Spin-3/2 Ising model on the honeycomb lattice, with J₁, J₂ and D

The infinite honeycomb lattice consists of the integer points (x, y) with x − y not divisible by 3, with metric R² = x² + xy + y². Each site has a doubled spin S = ±1 or ±3, and H = Σ J SᵢSⱼ + Σ D Sᵢ², counting each pair once, with couplings labelled by symmetry class.

class | R² | example | pairs per site
1 | 1 | (1,0) to (0,1) | 3/2
2 | 3 | (2,0) to (0,1) | 3

Bound the ground-state energy per site, E₀, for (J₁, J₂, D) = (−3, 1, 1), (−5, 1, 5), (5, 1, 5), (1, 1, 2), (10, 3, 8), (3, 1, 2) and (5, 5, 7).

With spatial averages Q = ⟨S²⟩ and C = ⟨SᵢSⱼ⟩, the energy per site is E = (3/2)J₁C₁ + 3J₂C₂ + DQ. An inequality that holds in every state of a small cluster can be averaged over all the cluster's symmetry images. That makes it a linear constraint on these moments in any configuration, periodic or not. Below, a, b, c, … are the values on a cluster's sites, in order, and brackets give the classes of their pairs. Each step adds a constraint that the last optimum violates, and minimizes E again. The steps were picked from a wider search, with the final certificate known.

For (−3, 1, 1), E = Q − (9/2)C₁ + 3C₂. Term by term, E ≥ −133/2 at the moments (Q, C₁, C₂) = (1, 9, −9).
On the pair a (1,0), b (0,1) [in class 1], ⟨(b−a)²⟩ = 2Q − 2C₁, so L₁ = Q − C₁ ≥ 0. It was −8 at the last optimum; now linear programming gives E ≥ −117/2 at (9, 9, −9).
On the triangle a (1,0), b (2,0), c (0,1) [ab, ac in class 1; bc in 2], ⟨(b+c−a)²⟩ = 3Q − 4C₁ + 2C₂ ≥ 1, as the sum is odd, so L₂ = −1 + 3Q − 4C₁ + 2C₂ ≥ 0. It was −28; now E ≥ −27 at (9, 2, −9).
On (2,0), (0,1), (1,2) [all pairs in class 2], (a+b+c)² ≥ 1 gives L₃ = −1 + 3Q + 6C₂ ≥ 0. It was −28; now E ≥ −47/2 at (9, 13/3, −13/3).
On the sites of L₂, −ab − ac + bc ≥ −9 in all 4³ states, so L₄ = 9 − 2C₁ + C₂ ≥ 0. It was −4; now E ≥ −97/6 at (19/3, 3, −3).
On the centred triangle a (1,−1), b (1,0), c (2,0), d (0,1) [ab, bc, bd in 1; ac, ad, cd in 2], ⟨(a−b+c+d)²⟩ = 4Q − 6C₁ + 6C₂, so L₅ = 2Q − 3C₁ + 3C₂ ≥ 0. It was −16/3; now E ≥ −27/2 at (19/3, 43/9, 5/9).
The certificate is E + 27/2 = (3/2)L₄ + (1/2)L₅, in which no term is negative. From above, a search of periodic cells suggests S = −3 where x − y ≡ 1, 2 mod 6; otherwise S = +3 (4-site cell). Per cell SᵢSⱼ sums to 18 over 6 and −36 over 12 pairs, and the moments are (9, 3, −3), so E₀ = −27/2.
Relative to the ordering energy (a uniformly random configuration’s energy minus this one’s), 5 + 27/2 = 37/2, the gap went 286%, 243%, 73%, 54%, 14%, 0, and dropping one constraint reopens it to 32% (L₄) or 14% (L₅). The simpler choice of S = −3 everywhere has moments (9, 9, 9), so the certificate's nonzero term is L₅ = 18, and it lies (1/2)·18 = 9 above the lower bound.

For (−5, 1, 5), E = 5Q − (15/2)C₁ + 3C₂. With L₁ to L₅, E ≥ −29/6 at (19/3, 19/3, 11/3).
On the sites of L₂, (2b+2c−3a)² ≥ 1 gives L₆ = −1 + 17Q − 24C₁ + 8C₂ ≥ 0. It was −16; now E ≥ −207/134 at (435/67, 313/67, 23/67).
On the sites of L₅, ⟨(a−2b+c+d)²⟩ = 7Q − 12C₁ + 6C₂ ≥ 1, so L₇ = −1 + 7Q − 12C₁ + 6C₂ ≥ 0. It was −640/67; now E ≥ 1/2 at (1, 1, 1).
The certificate is E − 1/2 = (3/2)L₁ + (1/2)L₇. Take S = +1 everywhere. Per cell SᵢSⱼ sums to 3 over 3 and 6 over 6 pairs, which matches the optimum, so E₀ = 1/2.
Relative to the ordering energy, 25 − 1/2 = 49/2, the gap went 22%, 8.3%, 0, and dropping one constraint reopens it to 8.3% (L₇). Dropping just L₁ costs nothing. For general couplings the multipliers are (−3J₁ − 12J₂)/2 on L₁, J₂/2 on L₇ and (3J₁ + 5J₂ + 2D)/2 on (−1 + Q). Varying J₂ alone, the proof holds for 1 ≤ J₂ ≤ 5/4. Above 5/4 the structure is beaten by S = −1 where x − y ≡ 1, 2 mod 6; otherwise S = +1 (4-site cell), with moments (1, 1/3, −1/3).

For (5, 1, 5), E = 5Q + (15/2)C₁ + 3C₂. With L₁ to L₇, E ≥ −127/2 at (1, −9, −1/3).
On the sites of L₁, ⟨(a+b)²⟩ = 2Q + 2C₁, so L₈ = Q + C₁ ≥ 0. It was −8; now E ≥ −71/2 at (9, −9, −13/3).
On the sites of L₂, (3a+2b+2c)² ≥ 1 gives L₉ = −1 + 17Q + 24C₁ + 8C₂ ≥ 0. It was −296/3; now E ≥ −14/3 at (9, −44/9, −13/3).
On the sites of L₂, (a+b+c)² ≥ 1 gives L₁₀ = −1 + 3Q + 4C₁ + 2C₂ ≥ 0. It was −20/9; now E ≥ −3 at (9, −6, −1).
On the sites of L₂, ab + ac + bc ≥ −9 in all 4³ states, so L₁₁ = 9 + 2C₁ + C₂ ≥ 0. It was −4; now E ≥ −11/6 at (19/3, −13/3, −1/3).
On the sites of L₅, ⟨(a+2b+c+d)²⟩ = 7Q + 12C₁ + 6C₂ ≥ 1, so L₁₂ = −1 + 7Q + 12C₁ + 6C₂ ≥ 0. It was −32/3; now E ≥ 1/2 at (1, −1, 1).
The certificate is E − 1/2 = (3/2)L₈ + (1/2)L₁₂. Take S = −1 where x − y ≡ 1 mod 3; otherwise S = +1 (2-site cell). Per cell SᵢSⱼ sums to −3 over 3 and 6 over 6 pairs, which matches the optimum, so E₀ = 1/2.
Relative to the ordering energy, 25 − 1/2 = 49/2, the gap went 261%, 147%, 21%, 14%, 9.5%, 0, and dropping one constraint reopens it to 9.5% (L₁₂). Dropping just L₈ costs nothing. For general couplings the multipliers are (3J₁ − 12J₂)/2 on L₈, J₂/2 on L₁₂ and (5J₂ + 2D − 3J₁)/2 on (−1 + Q). Varying J₂ alone, the proof holds for 1 ≤ J₂ ≤ 5/4. Above 5/4 the structure is beaten by S = −1 where x + y ≡ 0 mod 2; otherwise S = +1 (4-site cell), with moments (1, −1/3, −1/3).

For (1, 1, 2), E = 2Q + (3/2)C₁ + 3C₂. With L₁ to L₁₂, E ≥ 1/2 at (1, −1/3, −1/3).
The certificate is E − 1/2 = (3/8)L₃ + (1/8)L₁₂. Take S = −1 where x + y ≡ 0 mod 2; otherwise S = +1 (4-site cell). Per cell SᵢSⱼ sums to −2 over 6 and −4 over 12 pairs, which matches the optimum, so E₀ = 1/2.
Relative to the ordering energy, 10 − 1/2 = 19/2, dropping one constraint reopens the gap to 65% (L₃) or 14% (L₁₂). The simpler choice of S = −1 where x − y ≡ 1 mod 3; otherwise S = +1 (2-site cell) has moments (1, −1, 1), so the certificate's nonzero term is L₃ = 8, and it lies (3/8)·8 = 3 above the lower bound.

For (10, 3, 8), E = 8Q + 15C₁ + 9C₂. With L₁ to L₁₂, E ≥ −72/7 at (55/7, −55/21, −79/21).
On the centred triangle a (1,−1), b (1,0), c (2,0), d (0,1), add these lines, whose means follow the arrows:
  9b² + 3(a² + c² + d²) → 18Q
  12(ab + bc + bd) → 36C₁
  8(ac + ad + cd) → 24C₂
Over 4⁴ states the least sum is −18, so L₁₃ = 3 + 3Q + 6C₁ + 4C₂ ≥ 0. It was −88/21; now E ≥ −4 at (11/3, −11/9, −5/3).
The certificate is E + 4 = (1/2)L₁₂ + (3/2)L₁₃. Take S = −1 where 4x − y ≡ 2, 5 mod 15; S = +1 for 7, 10; S = −3 for 4, 11, 13; otherwise S = +3 (10-site cell). Per cell SᵢSⱼ sums to −47 over 15 and −10 over 30 pairs, and the moments are (29/5, −47/15, −1/3), so −4 ≤ E₀ ≤ −18/5. The gap, (3/2)·(4/15) = 2/5, comes from L₁₃ = 4/15. The search did not close it.
Relative to the ordering energy, 40 + 18/5 = 218/5, the gap went 15%, 0.92%, and dropping one constraint widens it to 7.2% (L₁₂) or 15% (L₁₃). The simpler choice of S = −1 where x − y ≡ 2 mod 9; S = +1 for 7; S = −3 for 4, 8; otherwise S = +3 (6-site cell) has moments (19/3, −11/3, 1/9), so the certificate's nonzero term is L₁₃ = 4/9, and it lies (3/2)·(4/9) = 2/3 above the lower bound.

For (3, 1, 2), E = 2Q + (9/2)C₁ + 3C₂. With L₁ to L₁₃, E ≥ −9/2 at (9, −3, −3).
The certificate is E + 9/2 = (3/4)L₁₃ + (1/4)(9 − Q). Take S = −3 where x + y ≡ 0 mod 2; otherwise S = +3 (4-site cell). Per cell SᵢSⱼ sums to −18 over 6 and −36 over 12 pairs, which matches the optimum, so E₀ = −9/2.
Relative to the ordering energy, 10 + 9/2 = 29/2, dropping one constraint reopens the gap to 20% (L₁₃). For general couplings the multipliers are 3J₁ − 9J₂ on L₁₁, (12J₂ − 3J₁)/4 on L₁₃ and (36J₂ − 9J₁ − 4D)/4 on (9 − Q). Varying D alone, the proof holds for D ≤ 9/4.

For (5, 5, 7), E = 7Q + (15/2)C₁ + 15C₂. With L₁ to L₁₃, E ≥ −107/6 at (9, −19/9, −13/3).
On the sites of L₃, ab + ac + bc ≥ −9 in all 4³ states, so L₁₄ = 3 + C₂ ≥ 0. It was −4/3; now E ≥ −79/6 at (19/3, −5/3, −3).
On the sites of L₁₃, add:
  3(a² + c² + d²) + b² → 10Q
  4(ab + bc + bd) → 12C₁
  6(ac + ad + cd) → 18C₂
Over 4⁴ states the least sum is 0, so L₁₅ = 5Q + 6C₁ + 9C₂ ≥ 0. It was −16/3; now E ≥ −13/2 at (19/3, −7/9, −3).
On a cluster of 6 sites, optimized weights (not listed), checked on all 4⁶ states, give L₁₆ = 27 + 55Q + 44C₁ + 114C₂ ≥ 0. It was −8/9; now E ≥ −711/110 at (351/55, −9/11, −3).
The certificate is E + 711/110 = (393/220)L₁₄ + (19/20)L₁₅ + (9/220)L₁₆. Take S = −1 where 10x − y ≡ 1, 8, 13, 26 mod 30; S = +1 for 11, 16, 23, 28; S = −3 for 2, 4, 5, 7, 10, 29; otherwise S = +3 (20-site cell). Per cell SᵢSⱼ sums to −22 over 30 and −164 over 60 pairs, and the moments are (29/5, −11/15, −41/15), so −711/110 ≤ E₀ ≤ −59/10. The gap, (393/220)·(4/15) + (9/220)·(32/15) = 31/55, comes from L₁₄ = 4/15 and L₁₆ = 32/15. The search did not close it.
Relative to the ordering energy, 35 + 59/10 = 409/10, the gap went 29%, 18%, 1.5%, 1.4%, and dropping one constraint widens it to 5.7% (L₁₄), 8.1% (L₁₅) or 1.5% (L₁₆). The simpler choice of S = −1 where 7x − y ≡ 1, 10 mod 21; S = +1 for 8, 17; S = −3 for 2, 4, 5, 7, 20; otherwise S = +3 (14-site cell) has moments (47/7, −29/21, −59/21), so the certificate's nonzero terms are L₁₄ = 4/21 and L₁₆ = 320/21, and it lies (393/220)·(4/21) + (9/220)·(320/21) = 53/55 above the lower bound.

The searches whose results were kept took 0.6 s.